Magnetization curves of an Ising model on the trellis lattice, with J₁, J₂, J₂′, J₃ and J₆

The infinite trellis lattice has sites (0,0), (0,1), repeated with periods (2,0) and (1,2), with metric R² = x² + 3y². Each site has a spin σ = ±1, and H = Σ J σᵢσⱼ, counting each pair once, with couplings labelled by symmetry class.

class | R² | example | pairs per site
1 | 3 | (0,0) to (0,1) | 1/2
2 | 4 | (1,−1) to (0,0) | 1
2′ | 4 | (0,0) to (2,0) | 1
3 | 7 | (0,0) to (2,1) | 1
6 | 16 | (0,0) to (4,0) | 1

Bound the least energy per site E₀ at each magnetization M from 0 to 1, for (J₁, J₂, J₂′, J₃, J₆) = (6, 4, 5, −1, 1), (8, 1, 1, 2, 2), (4, 3, 2, 1, 1), (3, 3, 3, 1, 1) and (4, 2, 1, 1, 3).

With spatial averages M = ⟨σ⟩ and C = ⟨σᵢσⱼ⟩, the energy per site is E = (1/2)J₁C₁ + J₂C₂ + J₂′C₂′ + J₃C₃ + J₆C₆. An inequality that holds in every state of a small cluster can be averaged over all the cluster's symmetry images. That makes it a linear constraint on these moments in any configuration, periodic or not. Below, a, b, c, … are the values on a cluster's sites, in order, and brackets give the classes of their pairs. Coexisting domains of two structures attain the chord between their points (M, E). Kanamori's method proves a chord to be E₀ by writing E minus the chord as a sum of nonnegative terms.

For (6, 4, 5, −1, 1), E = 3C₁ + 4C₂ + 5C₂′ − C₃ + C₆. A search of periodic cells suggests these structures, with moments (M, C₁, C₂, C₂′, C₃, C₆):
I: σ = −1 only where 2x − y ≡ 0, 3 mod 8 (4-site cell); (0, −1, 0, −1, 1, 1); E = −8
II: σ = −1 only where 2x − y ≡ 0, 1 mod 6 (6-site cell); (1/3, −1/3, −1/3, −1/3, 1/3, −1/3); E = −14/3
III: σ = +1 everywhere; (1, 1, 1, 1, 1, 1); E = 12

On the pair a (0,0), b (2,0) [in class 2′], L₁ = ⟨(1−a)(1−b)⟩ = 1 − 2M + C₂′ ≥ 0.
On (0,0), (0,1) [in class 1], L₂ = ⟨(1−a)(1−b)⟩ = 1 − 2M + C₁ ≥ 0.
On the triangle a (−2,0), b (2,0), c (0,1) [ac, bc in class 3; ab in 6], ⟨(a+b−c)²⟩ = 3 − 4C₃ + 2C₆ ≥ 1, as the sum is odd, so L₃ = 1 − 2C₃ + C₆ ≥ 0.
On (−2,0), (0,0), (2,0) [ab, bc in 2′; ac in 6], (a+b+c)² ≥ 1 gives L₄ = 1 + 2C₂′ + C₆ ≥ 0.
On (1,−1), (0,0), (2,0) [ab, ac in 2; bc in 2′], (a+b+c)² ≥ 1 gives L₅ = 1 + 2C₂ + C₂′ ≥ 0.
Chord I–II is exact, as E − (10M − 8) = 2L₁ + 3L₂ + (1/2)L₃ + (1/2)L₄ + 2L₅ ≥ 0.
On (0,0), (4,0) [in class 6], L₆ = ⟨(1−a)(1−b)⟩ = 1 − 2M + C₆ ≥ 0.
On (1,−1), (0,0) [in class 2], L₇ = ⟨(1−a)(1−b)⟩ = 1 − 2M + C₂ ≥ 0.
Chord II–III is exact, as E − (25M − 13) = 5L₁ + 3L₂ + (1/2)L₃ + (1/2)L₆ + 4L₇ ≥ 0.

So in a field, with energy E − hM, M = 0 for 0 < h < 10, M = 1/3 for 10 < h < 25 and M = 1 for h > 25. A linear program at fixed M also bounds E₀, starting from the range that the one-site moment leaves each term alone (Fréchet's inequalities). The table gives its bound at the M of I and II as larger clusters are admitted, and the worst gap there, relative to the 8 by which I beats a random arrangement with the same M, which has E = 0.

M | 0 | 1/3 | gap
each term alone (Fréchet) | −14 | −16/3 | 75%
plus L on ≤ 3 sites | −8 | −14/3 | 0

For (8, 1, 1, 2, 2), E = 4C₁ + C₂ + C₂′ + 2C₃ + 2C₆. The candidates are:
IV: σ = −1 only where 2x − y ≡ 0, 3, 7, 12 mod 16 (8-site cell); (0, −1, −1/2, 0, 0, −1); E = −13/2
V: σ = −1 only where 2x − y ≡ 0, 1, 4, 5 mod 10 (10-site cell); (1/5, −3/5, −3/5, 1/5, −1/5, −3/5); E = −22/5
VI: σ = −1 only where 2x − y ≡ 0, 4, 11, 15 mod 24 (12-site cell); (1/3, −1/3, −1/3, 1/3, −1/3, −1/3); E = −8/3
VII: σ = −1 only where 2x − y ≡ 0, 7 mod 16 (8-site cell); (1/2, 0, 0, 0, 0, 0); E = 0
III: M = 1, E = 10

On the sites of L₃, (a+b+c)² ≥ 1 gives L₈ = 1 + 2C₃ + C₆ ≥ 0.
On the rectangle a (0,0), b (2,0), c (0,1), d (2,1) [ac, bd in 1; ab, cd in 2′; ad, bc in 3], ⟨(a+b+c+d−1)²⟩ = 5 − 8M + 4C₁ + 4C₂′ + 4C₃ ≥ 1, so L₉ = 1 − 2M + C₁ + C₂′ + C₃ ≥ 0.
Chord IV–V is exact, as E − ((21/2)M − 13/2) = (7/2)L₂ + (1/2)L₅ + (5/4)L₆ + (3/4)L₈ + (1/2)L₉ ≥ 0.
Chord V–VI is exact, as E − (13M − 7) = 3L₂ + (3/2)L₆ + L₇ + (1/2)L₈ + L₉ ≥ 0.
On (0,0), (2,1) [in class 3], L₁₀ = ⟨(1−a)(1−b)⟩ = 1 − 2M + C₃ ≥ 0.
Chord VI–VII is exact, as E − (16M − 8) = 3L₂ + 2L₆ + L₇ + L₉ + L₁₀ ≥ 0.
Chord VII–III is exact, as E − (20M − 10) = L₁ + 4L₂ + 2L₆ + L₇ + 2L₁₀ ≥ 0.
So M = 0 for 0 < h < 21/2, M = 1/5 for 21/2 < h < 13, M = 1/3 for 13 < h < 16, M = 1/2 for 16 < h < 20 and M = 1 for h > 20. At M = 0 the linear program's bound, with Fréchet's inequalities always kept, drops from −13/2 to −7 without L₅ and −8 without L₈. No other single L matters there.

For (4, 3, 2, 1, 1), E = 2C₁ + 3C₂ + 2C₂′ + C₃ + C₆. The candidates are:
IV: M = 0, E = −9/2
V: M = 1/5, E = −17/5
II: M = 1/3, E = −7/3
VII: M = 1/2, E = 0
III: M = 1, E = 9

Chord IV–V is exact, as E − ((11/2)M − 9/2) = (3/2)L₂ + (3/2)L₅ + (3/4)L₆ + (1/4)L₈ + (1/2)L₉ ≥ 0.
Chord V–II is exact, as E − (8M − 5) = L₂ + L₅ + L₆ + L₇ + L₉ ≥ 0.
Chord II–VII is exact, as E − (14M − 7) = L₁ + L₂ + L₆ + 3L₇ + L₉ ≥ 0.
Chord VII–III is exact, as E − (18M − 9) = 2L₁ + 2L₂ + L₆ + 3L₇ + L₁₀ ≥ 0.
So M = 0 for 0 < h < 11/2, M = 1/5 for 11/2 < h < 8, M = 1/3 for 8 < h < 14, M = 1/2 for 14 < h < 18 and M = 1 for h > 18. At M = 0 the linear program's bound drops from −9/2 to −6 without L₅ and −5 without L₈. No other single L matters there.

For (3, 3, 3, 1, 1), E = (3/2)C₁ + 3C₂ + 3C₂′ + C₃ + C₆. The candidates are:
IV: M = 0, E = −4
II: M = 1/3, E = −5/2
VII: M = 1/2, E = 0
III: M = 1, E = 19/2

Chord IV–II is exact, as E − ((9/2)M − 4) = (1/4)L₃ + (3/2)L₅ + (3/4)L₆ + (3/2)L₉ ≥ 0.
Chord II–VII is exact, as E − (15M − 15/2) = 2L₁ + (1/2)L₂ + L₆ + 3L₇ + L₉ ≥ 0.
Chord VII–III is exact, as E − (19M − 19/2) = 3L₁ + (3/2)L₂ + L₆ + 3L₇ + L₁₀ ≥ 0.
So M = 0 for 0 < h < 9/2, M = 1/3 for 9/2 < h < 15, M = 1/2 for 15 < h < 19 and M = 1 for h > 19. At M = 0 the linear program's bound drops from −4 to −11/2 without L₅ and −9/2 without L₉. No other single L matters there.

For (4, 2, 1, 1, 3), E = 2C₁ + 2C₂ + C₂′ + C₃ + 3C₆. The candidates are:
IV: M = 0, E = −6
V: M = 1/5, E = −21/5
VII: M = 1/2, E = 0
III: M = 1, E = 9

Chord IV–V is exact, as E − (9M − 6) = 2L₂ + L₅ + (5/2)L₆ + (1/2)L₈ ≥ 0.
Chord V–VII is exact, as E − (14M − 7) = L₂ + 3L₆ + 2L₇ + L₉ ≥ 0.
Chord VII–III is exact, as E − (18M − 9) = L₁ + 2L₂ + 3L₆ + 2L₇ + L₁₀ ≥ 0.
So M = 0 for 0 < h < 9, M = 1/5 for 9 < h < 14, M = 1/2 for 14 < h < 18 and M = 1 for h > 18. At M = 0 the linear program's bound drops from −6 to −7 without L₅ and −7 without L₈. No other single L matters there.

The searches whose results were kept took 0.02 s, with candidate clusters and inequalities already listed.